Lowest level of a dodecomino with free and hard walls

· · A · B ·
· · C D E ·
· · F G H I
J K L · · ·

In the union of these 12 unit squares, a particle has the energy ∫|∇ψ|² + ∮αψ², so that ∂ψ/∂n + αψ = 0 on the boundary. Here α = ∞ (hard, ψ = 0) along the right of A, the left of B and the right of I; and α = 0 (free, or Neumann) on every other wall. Bound the lowest eigenvalue λ, in the continuum. How does λ respond to a change of one wall?

Bounds are rounded outwards (lower ones down, upper ones up). Gaps come from the printed bounds.

Along a straight run of squares, the energy per unit probability is at least the lowest level of an interval with the same length and end coefficients.

direction | runs | length | α at the ends | level ≥
along x | A, B | 1 | 0, ∞ | 2.467
along x | CDE, JKL | 3 | 0, 0 | 0
along x | FGHI | 4 | 0, ∞ | 0.154
along y | ACFL | 4 | 0, 0 | 0
along y | BEH | 3 | 0, 0 | 0
along y | DG | 2 | 0, 0 | 0
along y | I, J, K | 1 | 0, 0 | 0

No square's two runs are cheaper than C's, so slicing gives only λ ≥ 0.

From above, try a piecewise bilinear ψ with these corner values:

 ·  ·  1  0  0  0  ·
 ·  ·  2  0  0  1  ·
 ·  ·  6  5  3  2  0
20 18 13  9  4  2  0
20 18 15 13  ·  ·  ·

Summed over A to L, ∫|∇ψ|² = (16 + 4 + 136 + 106 + 28 + 228 + 120 + 16 + 24 + 24 + 106 + 112)/6 = 460/3 and ∫ψ² = (28 + 4 + 448 + 196 + 94 + 2562 + 1050 + 280 + 48 + 13008 + 9268 + 5680)/36 = 16333/18. So λ ≤ 2760/16333 ≤ 0.1690.

Hersch's method gives each shared edge its own number p, and adds p∫ψ² over that edge to the energy on one side and −p∫ψ² on the other, which changes nothing in total. Each square then separates into intervals with these Robin coefficients at their ends (α at walls), and λ is at least the lowest square's level. The table gives each interval's two coefficients and its ground state, with rounded constants and coordinates measured within the square, and adds up the exact levels, each rounded down.

square | x ends: ground state | y ends: ground state | level ≥
A | (0, ∞): cos(πx/2) | (−1.39, 0): cosh(1.53(1−y)) | 2.467 − 2.334 = 0.133
B | (∞, 0): sin(πx/2) | (−1.39, 0): cosh(1.53(1−y)) | 2.467 − 2.334 = 0.133
C | (0, −0.05): cosh(0.225x) | (−0.49, 1.39): sin(0.410(1−y) + 0.29) | −0.051 + 0.167 = 0.116
D | (0.05, 0.61): cos(0.750x − 0.067) | (−0.39, 0): cosh(0.668(1−y)) | 0.561 − 0.447 = 0.114
E | (−0.61, 0): cosh(0.870(1−x)) | (−0.04, 1.39): cos(0.936y + 0.043) | −0.757 + 0.875 = 0.118
F | (0, 0.46): cos(0.630x) | (−0.51, 0.49): cosh(0.521(1−y) + 1.7) | 0.397 − 0.272 = 0.125
G | (−0.46, 0.44): cosh(0.473(1−x) + 1.7) | (0, 0.39): cos(0.587y) | −0.224 + 0.344 = 0.120
H | (−0.44, 0.96): sin(0.288(1−x) + 0.29) | (0, 0.04): cos(0.199y) | 0.083 + 0.039 = 0.122
I | (−0.96, ∞): sin(0.345(1−x)) | (0, 0): 1 | 0.119
J | (0, 0.12): cos(0.340x) | (0, 0): 1 | 0.115
K | (−0.12, 0.28): cos(0.346x + 0.33) | (0, 0): 1 | 0.119
L | (−0.28, 0): cosh(0.555(1−x)) | (0, 0.51): cos(0.659y) | −0.309 + 0.433 = 0.124

Hence λ ≥ 0.114, set by D. Subdividing tightens this. Each row below uses the optimal p on its grid for the lower bound, and Rayleigh–Ritz with piecewise biquadratic functions for the upper one. Graded parts grow as 1:3:5:… from both ends.

parts per side | numbers p | functions | lower | upper | gap/upper | time
1 | 13 | 62 | 0.119 | 0.147 | 19% | 7 ms
2 equal | 74 | 222 | 0.126 | 0.144 | 13% | 20 ms
4 graded | 340 | 830 | 0.1337 | 0.1409 | 5.1% | 40 ms
8 graded | 1448 | 3198 | 0.1368 | 0.1397 | 2.1% | 0.1 s
16 graded | 5968 | 12542 | 0.1381 | 0.1393 | 0.86% | 0.6 s

With a single wall changed, the same two methods give these enclosures of λ, for seven of the 14 walls.

wall | α | lower | upper
left of B | ∞ → 0 | 0.1153 | 0.1175
right of A | ∞ → 0 | 0.0893 | 0.0911
right of I | ∞ → 0 | 0.1230 | 0.1256
top of JK | 0 → ∞ | 0.603 | 0.630
top of I | 0 → ∞ | 0.1420 | 0.1438
top of B | 0 → ∞ | 0.1381 | 0.1398
right of BE | 0 → ∞ | 0.1445 | 0.1459